Three electrons on a sphere around a monopole

Three electrons move on a continuous sphere of radius R = 1 bohr, pierced evenly by two flux quanta (all Landau levels, no Zeeman term). In units of R and ħ²/mR², and with kinetic momenta π, H = Σ½πᵢ² + ΣV over three pairs, with V = 1/r along the chord r. E is the lowest level with S = 1/2, L = 2.

Bounds are rounded outwards (lower ones down, upper ones up); a tiny safety margin can shift even round values. Gaps come from the printed numbers.

Shells l = 1, 2, 3, 4, … have energies 0.5, 2.5, 5.5, 9.5, … This symmetry first occurs in the configuration (1)³, and has 1, 3, 3, 2, 2, 6, 5, … multiplets at kinetic energies 1.5, 3.5, 5.5, 6.5, 7.5, 8.5, 10.5, … So r ≤ 2 gives E ≥ 1.5 + 3 × 0.5 = 3.

In Legendre polynomials 1/r = ΣPₖ and r = 4/3 − (4/5)P₁ − (4/21)P₂ − (4/45)P₃ − … By exchange symmetry and angular momentum J, that state and the first of some other symmetries have these numbers of pairs.
pair | J | ⟨1/r⟩ = ⟨P₀⟩ + ⟨P₁⟩ + … | ⟨r⟩ | S = 1/2, L = 2 | S = 1/2, L = 1 | S = 3/2, L = 0 | S = 3/2, L = 2
(1)², antisymmetric | 1 | 1 − 1/4 − 1/20 = 7/10 | 54/35 | 3/2 | 3/2 | 3 | 1
(1)², symmetric | 0 | 1 − 1/2 + 1/10 = 3/5 | 12/7 | 0 | 2/3 | 0 | 0
(1)², symmetric | 2 | 1 + 1/4 + 1/100 = 63/50 | 198/175 | 3/2 | 5/6 | 0 | 0
(1)(2), antisymmetric | 1 | 1 − 3/10 + 1/10 − 3/35 = 5/7 | 164/105 | 0 | 0 | 0 | 9/10
(1)(2), antisymmetric | 2 | 1 + 1/15 − 1/5 − 1/35 = 88/105 | 416/315 | 0 | 0 | 0 | 1/6
(1)(2), antisymmetric | 3 | 1 − 2/15 − 4/35 − 1/245 = 110/147 | 3224/2205 | 0 | 0 | 0 | 14/15
For S = 1/2, L = 2, first order is 1.5 + 1 × (1.0500 + 1.8900), so E ≤ 4.441. Bazley's V ≥ Π(ΠV⁻¹Π)⁻¹Π, with Π projecting on this configuration, puts 1/⟨r⟩ for ⟨1/r⟩, giving 1.5 + 1 × (0.9722 + 1.3258) ≈ 3.798, but the untouched levels start at 3.5, so only that much is proved.

Projecting V + c on all products under a kinetic cut leaves the others above cut − 3c. For example 1/(V + 10.4) ≈ 0.0883 − 0.00636P₁ − 0.00538P₂ − 0.00466P₃ − … Against Rayleigh–Ritz there, relative to the Coulomb shift 2.64:
cut | multiplets | c | lower | upper | gap | time
5.5 | 4 | 0.4 | 3.960 | 4.255 | 11% | 9 ms
8.5 | 11 | 1.4 | 4.054 | 4.185 | 5.0% | 20 ms
14.5 | 34 | 3.4 | 4.093 | 4.155 | 2.3% | 70 ms
22.5 | 74 | 6.1 | 4.108 | 4.147 | 1.5% | 0.24 s
35.5 | 153 | 10.4 | 4.117 | 4.144 | 1.0% | 1.8 s
At the last cut c = 0 would give 4.089. Altogether 4.117 ≤ E ≤ 4.144. In the trial state's main configurations, the projected (and trial) state has weight 0.928 (0.920) in (1)³, 0.057 (0.062) in (1)²(2), 0.010 (0.012) in (1)(2)², 0.002 (0.002) in (1)(2)(3) and 0.001 (0.001) in (1)²(3), and its pairs average P₁ ≈ −0.131 (−0.136), P₂ ≈ −0.041 (−0.044) and P₃ ≈ −0.008 (−0.009).

The same method encloses those other symmetries' lowest levels.
symmetry | first in | first order | lowest level | against E
S = 1/2, L = 1 | (1)³ | 1.5 + 1 × (1.0500 + 0.4000 + 1.0500) ≈ 4.000 | [3.815, 3.832] | 0.285 to 0.329 below
S = 3/2, L = 0 | (1)³ | 1.5 + 1 × (2.1000) ≈ 3.600 | [3.57654, 3.57724] | 0.53976 to 0.56746 below
S = 3/2, L = 2 | (1)²(2) | 3.5 + 1 × (0.7000 + 0.6429 + 0.1397 + 0.6984) ≈ 5.681 | [5.64317, 5.64409] | 1.49917 to 1.52709 above